Temple and Lehmann bounds for a Coulomb, logarithmic and linear potential for bottomonium in the s wave

In the continuum in three dimensions, H = −0.2∇² + V(r), in GeV and GeV⁻¹, for two quarks of mass 5, with V(r) = −0.25/r + 0.4 ln r + 0.1r. Bound the lowest level E with ℓ = 0, using N-term polynomials in r times r e^(−1.5r) or in r² times r e^(−0.7r²) as reduced radial functions. Errors are relative to the kinetic energy.

Bounds are rounded outwards (lower ones down, upper ones up), and Temple's parameter ρ is rounded down. Errors and the gap come from the printed numbers.

Temple's bound, E ≥ ⟨H⟩ − σ²/(ρ − ⟨H⟩) with σ² = ⟨H²⟩ − ⟨H⟩², follows from (H − E)(H − ρ) ≥ 0. It needs a ρ above ⟨H⟩ and no higher than the rest of this sector's spectrum. Interval arithmetic shows V ≥ 0.8628 − 1.076/r. That Coulomb potential, a constant plus 0.2[−b/r] with b = 5.38, adds 0.2[−b²/(2n + 2)²] to that constant for n nodes. It therefore has its second level at 0.8628 + 0.2[−(5.38/4)²] ≈ 0.5010, so take ρ = 0.5. For reference, node counting gives 0.091019236 < E < 0.091019237, with a kinetic energy near 0.429. The tables give the N-term Ritz upper bound, that state's variance and Temple bound, and Lehmann's lower bound. Brackets give errors from the middle of the node count's interval.

For u = r e^(−1.5r), Hu/u = 0.35/r − 0.45 + 0.1r + 0.4 ln r. ⟨1/r⟩ = 3/2 = 1.5, ⟨r⟩ = 1 and ⟨ln r⟩ ≈ −0.175828, so ⟨H⟩ ≈ 0.104669. The square is 0.1225/r² − 0.315/r + 0.2725 − 0.09r + 0.01r² + 0.16 ln²(r) + 0.28 ln(r)/r − 0.36 ln r + 0.08r ln r, so ⟨H²⟩ ≈ 0.5513 − 0.4725 + 0.2725 − 0.0900 + 0.0133 + 0.0681 − 0.2838 + 0.0633 + 0.0126 ≈ 0.1348 and σ² ≈ 0.1238. Temple subtracts 0.1238/0.3953 ≈ 0.3132.
With u normalized and ru added, the matrices of 1, H and H² are S ≈ [[1, 1], [1, 1.33333]], H ≈ [[0.104669, 0.0963355], [0.0963355, 0.389558]] and G ≈ [[0.13477, −0.144613], [−0.144613, 0.446287]]. From the unrounded entries, Ritz's equation is λ² − 1.00934λ + 0.0944823 ≈ 0. Lehmann's bound, the best Temple bound in the span, is the root below ρ of det(G − ρH − λ(H − ρS)), here λ² − 5.20475λ + 0.307729 ≈ 0.
N | Ritz | its σ² | its Temple bound | Lehmann
1 | 0.105 (3.3%) | 0.124 | −0.209 (70%) | −0.209 (70%)
2 | 0.105 (3.3%) | 0.1072 | −0.167 (60%) | 0.059 (7.5%)
3 | 0.0930 (0.46%) | 0.0134 | 0.060 (7.2%) | 0.0853 (1.3%)
4 | 0.091062 (0.010%) | 0.000223 | 0.09051 (0.12%) | 0.09079 (0.053%)
6 | 0.0910221 (0.00067%) | 0.0000594 | 0.09087 (0.035%) | 0.09090 (0.028%)
8 | 0.09101986 (0.00015%) | 0.000122 | 0.09072 (0.070%) | 0.090931 (0.021%)
At N = 8 (0.3 s), the Ritz state's innermost 1% of probability carries 97% of σ², and its outermost 1% carries under 1%. The node count's ρ = 0.707 would take Lehmann's bound to 0.090970 (0.011%).

For u = r e^(−0.7r²), Hu/u = −0.25/r + 0.84 + 0.1r − 0.392r² + 0.4 ln r. ⟨1/r⟩ = 0.4√35/√π ≈ 1.335116, ⟨r⟩ = 2√35/(7√π) ≈ 0.9536545, ⟨r²⟩ = 15/14 ≈ 1.071429 and ⟨ln r⟩ ≈ −0.1499911, so ⟨H⟩ ≈ 0.121590. The square is 0.0625/r² − 0.42/r + 0.6556 + 0.364r − 0.64856r² − 0.0784r³ + 0.153664r⁴ + 0.16 ln²(r) − 0.2 ln(r)/r + 0.672 ln r + 0.08r ln r − 0.3136r² ln r, so ⟨H²⟩ ≈ 0.17500 − 0.56075 + 0.65560 + 0.34713 − 0.69489 − 0.10681 + 0.29400 + 0.04099 + 0.12199 − 0.10079 + 0.00329 − 0.06160 ≈ 0.11316 and σ² ≈ 0.09838. Temple subtracts 0.09838/0.3784 ≈ 0.2600.
Adding r²u gives S ≈ [[1, 1.07143], [1.07143, 1.91327]], H ≈ [[0.12159, 0.126398], [0.126398, 0.834004]] and G ≈ [[0.113161, 0.0737059], [0.0737059, 0.824314]]. From the unrounded entries, Ritz's equation is λ² − 1.03983λ + 0.111629 ≈ 0. Lehmann's is λ² − 1.25439λ − 0.175168 ≈ 0.
N | Ritz | its σ² | its Temple bound | Lehmann
1 | 0.122 (7.2%) | 0.0984 | −0.139 (54%) | −0.139 (54%)
2 | 0.122 (7.2%) | 0.0978 | −0.137 (53%) | −0.127 (51%)
3 | 0.1005 (2.2%) | 0.0716 | −0.079 (40%) | −0.043 (31%)
4 | 0.0993 (1.9%) | 0.0698 | −0.075 (39%) | −0.043 (31%)
6 | 0.0952 (0.97%) | 0.0582 | −0.049 (33%) | −0.019 (26%)
8 | 0.0936 (0.60%) | 0.0510 | −0.032 (29%) | −0.007 (23%)
At N = 8 (1 s), the Ritz state's innermost 1% of probability carries 78% of σ², and its outermost 1% carries 1%.

With ρ = 0.5, the tables give at best 0.090931 ≤ E ≤ 0.09101986, a gap of 0.021%.